Three lower bounds compared for a linear-plus-quadratic potential in three dimensions

(a) A particle in three dimensions has H = −∇² + V with V = 2r² + 4r (ħ²/2m = 1). E₀ is its lowest energy. Bound E₀ by a solvable potential, by a factorization and by Temple's inequality.
(b) As in (a), with V = 2r² + 9r.

Bounds are rounded outwards (lower ones down, upper ones up), and energy variances are rounded up. Gaps, percentages and ratios of misses come from the rounded numbers as printed.

(a) The ground state has no node, so work among radial states. Here ∇²ψ = ψ″ + 2ψ′/r, with weight r².

The isotonic potential V₀ = 16r²/9 − 5/(36r²) has levels eₙ = (4/3)(4n + 8/3). Since
  r²(V − V₀ − 5/2) = 2r⁴/9 + 4r³ − 5r²/2 + 5/36 = (r − 2/5)²(2r²/9 + 188r/45 + 259/450) + (52/225)(r − 9/20)² ≥ 0
min–max gives E₀ ≥ 32/9 + 5/2 = 109/18.

For real W(r), integrating ‖ψ′ + Wψ‖² by parts gives H = A†A + U, with A = d/dr + W and U = V + div W − W², where div W = W′ + 2W/r (it is enough to treat ψ that vanish near r = 0). As A†A ≥ 0, E₀ ≥ inf U, and a number lies under U if the difference can be written with no negative term. With W = br + a, U = (2 − b²)r² + (4 − 2ab)r + 3b − a² + 2a/r, and inf U is largest near a = 0.548 and b = 1.41. For W = 7r/5 + 3/5,
  div W = 21/5 + 6/(5r) and W² = 49r²/25 + 42r/25 + 9/25
  U = r²/25 + 58r/25 + 96/25 + 6/(5r)
  r(U − 115/16) = r³/25 + 58r²/25 − 1339r/400 + 6/5 = (r − 3/4)²(r/25 + 671/450) + (8/9)(r − 51/80)² ≥ 0
so E₀ ≥ 115/16 > 7.18.

Let E₁ be the next level in this sector. The isotonic potential V₀ = 49r²/25 − 4/(25r²) has levels eₙ = (7/5)(4n + 13/5). Since
  r²(V − V₀ − 7/3) = r⁴/25 + 4r³ − 7r²/3 + 4/25 = r(r − 1/3)²(r/25 + 302/75) + (26/75)(r − 2/3)² + 2r/135 + 4/675 ≥ 0
min–max gives E₁ ≥ 231/25 + 7/3 = 868/75 > 23/2. If E₁ ≥ ρ, then (H − E₀)(H − ρ) ≥ 0, so a state of mean energy η < ρ and variance σ² gives Temple's bounds η − σ²/(ρ − η) ≤ E₀ ≤ η.

For ψ = (1 + 4r)φ with φ = e^(−3r), (H − 8)ψ = (8r³ + 18r² − 64r + 31 − 2/r)φ. Averaging over the normalized φ², ⟨rⁿ⁺¹⟩/⟨rⁿ⟩ = (n + 3)/6, so ⟨1/r²⟩ = 18, ⟨1/r⟩ = 3, ⟨r⟩ = 1/2, ⟨r²⟩ = 1/3, ⟨r³⟩ = 5/18, ⟨r⁴⟩ = 5/18, ⟨r⁵⟩ = 35/108 and ⟨r⁶⟩ = 35/81. Then
  ‖ψ‖² = ⟨16r² + 8r + 1⟩ = 16/3 + 4 + 1 = 31/3
  (ψ, (H − 8)ψ) = ⟨32r⁴ + 80r³ − 238r² + 60r + 23 − 2/r⟩ = 80/9 + 200/9 − 238/3 + 30 + 23 − 6 = −11/9
  ‖(H − 8)ψ‖² = ⟨64r⁶ + 288r⁵ − 700r⁴ − 1808r³ + 5180r² − 4040r + 1217 − 124/r + 4/r²⟩ = 2240/81 + 280/3 − 1750/9 − 4520/9 + 5180/3 − 2020 + 1217 − 372 + 72 = 3887/81
so η = 8 + (−11/9)/(31/3) = 733/93 and σ² = (3887/81)/(31/3) − (11/93)² < 4.63. Thus E₀ ≥ 733/93 − 4.63/(23/2 − 733/93) > 6.60.

So 7.18 ≤ E₀ ≤ 7.89, a gap of 9.2% of the zero-point energy. Numerically (uncertified) E₀ ≈ 7.684. On the same scale the lower bounds 6.05, 7.18 and 6.60 miss it by 21%, 6.6% and 14%, and the upper by 2.7%. Here the factorization comes 1.084/0.504 ≈ 2.2 times closer than Temple's inequality.

(b) The Coulomb potential V₀ = −4/r has levels eₙ = −4/(n + 1)². Since
  r(V − V₀ − 51/4) = 2r³ + 9r² − 51r/4 + 4 = 2r(r − 1/2)² + 11(r − 53/88)² + 7/704 ≥ 0
min–max gives E₀ ≥ −4 + 51/4 = 35/4.

With W = br + a, U = (2 − b²)r² + (9 − 2ab)r + 3b − a² + 2a/r, and inf U is largest near a = 0.982 and b = 1.41. For W = 4r/3 + 1,
  div W = 4 + 2/r and W² = 16r²/9 + 8r/3 + 1
  U = 2r²/9 + 19r/3 + 3 + 2/r
  r(U − 61/6) = 2r³/9 + 19r²/3 − 43r/6 + 2 = (r − 1/2)²(2r/9 + 23/9) + 4(r − 7/12)² ≥ 0
so E₀ ≥ 61/6 > 10.16.

The Coulomb potential V₀ = −10/r has levels eₙ = −25/(n + 1)². Since
  r(V − V₀ − 83/4) = 2r³ + 9r² − 83r/4 + 10 = 2r(r − 1)² + 13(r − 7/8)² + 3/64 ≥ 0
min–max gives E₁ ≥ −25/4 + 83/4 = 29/2.

For ψ = (1 + 3r)φ with φ = e^(−3r), (H − 12)ψ = (6r³ + 29r² − 54r + 15)φ. Averaging over the normalized φ², ⟨rⁿ⁺¹⟩/⟨rⁿ⟩ = (n + 3)/6, so ⟨r⟩ = 1/2, ⟨r²⟩ = 1/3, ⟨r³⟩ = 5/18, ⟨r⁴⟩ = 5/18, ⟨r⁵⟩ = 35/108 and ⟨r⁶⟩ = 35/81. Then
  ‖ψ‖² = ⟨9r² + 6r + 1⟩ = 3 + 3 + 1 = 7
  (ψ, (H − 12)ψ) = ⟨18r⁴ + 93r³ − 133r² − 9r + 15⟩ = 5 + 155/6 − 133/3 − 9/2 + 15 = −3
  ‖(H − 12)ψ‖² = ⟨36r⁶ + 348r⁵ + 193r⁴ − 2952r³ + 3786r² − 1620r + 225⟩ = 140/9 + 1015/9 + 965/18 − 820 + 1262 − 810 + 225 = 701/18
so η = 12 + (−3)/7 = 81/7 and σ² = (701/18)/7 − (3/7)² = 4745/882. Thus E₀ ≥ 81/7 − (4745/882)/(29/2 − 81/7) = 3592/369 > 9.73.

So 10.16 ≤ E₀ ≤ 11.58, a gap of 13% of the zero-point energy. Numerically (uncertified) E₀ ≈ 11.321. On the same scale the lower bounds 8.75, 10.16 and 9.73 miss it by 23%, 10% and 14%, and the upper by 2.3%. Here the factorization comes 1.591/1.161 ≈ 1.4 times closer than Temple's inequality.